Comparing nine minima of two electrons on four charges 3/4

Two electrons move in the continuum around fixed charges 3/4, 3/4, 3/4 and 3/4. In atomic units Ĥ has their kinetic energy and all Coulomb energies, including C/R among the centres. E(R) is the lowest level of the symmetry named:
(a) X(1), X(2), X(3) and X(4) lie on a line in that order, with spacing R: ¹Σg⁺ (totally symmetric) of D∞h
(b) X(1), X(2), X(3) and X(4) go round a rectangle, whose side X(1)–X(2) is R and whose side X(2)–X(3) is 5R/4: ¹Ag of D2h
(c) X(1), X(2), X(3) and X(4) go round a rectangle, whose side X(1)–X(2) is R and whose side X(2)–X(3) is 3R/2: ¹Ag of D2h
(d) X(1), X(2), X(3) and X(4) go round a rectangle, whose side X(1)–X(2) is R and whose side X(2)–X(3) is 2R: ¹Ag of D2h
(e) X(1), X(2), X(3) and X(4) lie on a line in that order, with spacings R, 2R/3 and R: ¹Σg⁺ (totally symmetric) of D∞h
(f) X(1), X(2), X(3) and X(4) lie on a line in that order, with spacings R, 3R/2 and R: ¹Σg⁺ (totally symmetric) of D∞h
(g) X(1), X(2), X(3) and X(4) lie on a line in that order, with spacings R, 2R and R: ¹Σg⁺ (totally symmetric) of D∞h
(h) X(2), X(3) and X(4) form an equilateral triangle, at a distance R from X(1) at its centre: ¹A₁′ of D3h
(i) X(1), X(2), X(3) and X(4) go round a square of side R: ¹A₁g of D4h
How do their minima over R compare?

Bounds are rounded outwards (lower ones down, upper ones up). Differences between minima and their percentages come from the printed bounds.

At sizes chosen from an uncertified scan of each curve, correlated Gaussians give upper bounds. Lower bounds come from Bazley's projection of the repulsion, or from Temple's inequality weighted by the inverse kinetic energy, with Bazley's bound on the next level of the same symmetry. Near each minimum:

curve | C | enclosures of E at sizes R
(a) | 3·(9/16)/1 + 2·(9/16)/2 + (9/16)/3 = 2.4375 | [−0.82974409, −0.82974114] at 1.802, [−0.82974906, −0.82974607] at 1.81, [−0.82974318, −0.82974006] at 1.817
(b) | 2·(9/16)/1 + 2·(9/16)/1.25 + 2·(9/16)/1.601 ≈ 2.728 | [−0.894104921, −0.894104005] at 1.662, [−0.894106142, −0.894105292] at 1.67, [−0.894104111, −0.894103239] at 1.6715
(c) | 2·(9/16)/1 + 2·(9/16)/1.5 + 2·(9/16)/1.803 ≈ 2.499 | [−0.86935626, −0.86935524] at 1.588, [−0.869357587, −0.869356757] at 1.6, [−0.869355732, −0.869354865] at 1.601
(d) | 2·(9/16)/1 + 2·(9/16)/2 + 2·(9/16)/2.236 ≈ 2.191 | [−0.81859304, −0.81859190] at 1.674, [−0.81859568, −0.81859437] at 1.68, [−0.81859307, −0.81859196] at 1.685
(e) | (9/16)/0.6667 + 2·(9/16)/1 + 2·(9/16)/1.6667 + (9/16)/2.6667 ≈ 2.855 | [−0.83558404, −0.83558076] at 2.091, [−0.83558933, −0.83558600] at 2.1, [−0.83558295, −0.83557993] at 2.108
(f) | 2·(9/16)/1 + (9/16)/1.5 + 2·(9/16)/2.5 + (9/16)/3.5 ≈ 2.111 | [−0.80296998, −0.80296681] at 1.882, [−0.80297593, −0.80297263] at 1.89, [−0.80296995, −0.80296662] at 1.902
(g) | 2·(9/16)/1 + (9/16)/2 + 2·(9/16)/3 + (9/16)/4 = 1.921875 | [−0.80038319, −0.80038135] at 2.044, [−0.80038809, −0.80038576] at 2.05, [−0.80038367, −0.80038167] at 2.062
(h) | 3·(9/16)/1 + 3·(9/16)/1.732 ≈ 2.662 | [−0.89438137, −0.89437637] at 1.674, [−0.89439018, −0.89438490] at 1.68, [−0.89438244, −0.89437650] at 1.689
(i) | 4·(9/16)/1 + 2·(9/16)/1.414 ≈ 3.05 | [−0.90563725, −0.90563568] at 1.8255, [−0.90563988, −0.90563840] at 1.83, [−0.90563748, −0.90563605] at 1.834

Scaling lengths by R turns R²Ĥ into a kinetic energy plus R times a fixed potential, so R²E is concave and lies above its chords. The chords through those sizes bound the minimum, and chords through further ones, which are not listed, show that E is higher in the rest of the range given. Where that range is open at one end or both, bounds without the electrons' repulsion cover what remains.

curve | sizes solved | range | R at the minimum | minimum | above (i)
(a) | 15 | all R | 1.802 to 1.817 | [−0.8297511, −0.82974607] | [0.07588730, 0.07589423] (±0.0046%)
(b) | 13 | all R | 1.662 to 1.6715 | [−0.89411071, −0.894105292] | [0.01152769, 0.011535008] (±0.032%)
(c) | 13 | all R | 1.588 to 1.601 | [−0.86936926, −0.869356757] | [0.03626914, 0.036283543] (±0.020%)
(d) | 17 | all R | 1.674 to 1.685 | [−0.8185972, −0.81859437] | [0.08704120, 0.08704593] (±0.0027%)
(e) | 13 | all R | 2.091 to 2.108 | [−0.8355910, −0.83558600] | [0.07004740, 0.07005430] (±0.0049%)
(f) | 15 | all R | 1.882 to 1.902 | [−0.8029813, −0.80297263] | [0.10265710, 0.10266767] (±0.0051%)
(g) | 15 | all R | 2.044 to 2.062 | [−0.8003929, −0.80038576] | [0.10524550, 0.10525454] (±0.0043%)
(h) | 13 | all R | 1.674 to 1.689 | [−0.8943933, −0.89438490] | [0.01124510, 0.01125540] (±0.046%)
(i) | 13 | all R | 1.8255 to 1.834 | [−0.9056403, −0.90563840] | —

The minima are ordered (i) < (h) < (b) < (c) < (e) < (a) < (d) < (f) < (g). At R = 1.83, (i) is at least 0.01124510 below each of the others anywhere in its range. Nothing is proved about other shapes.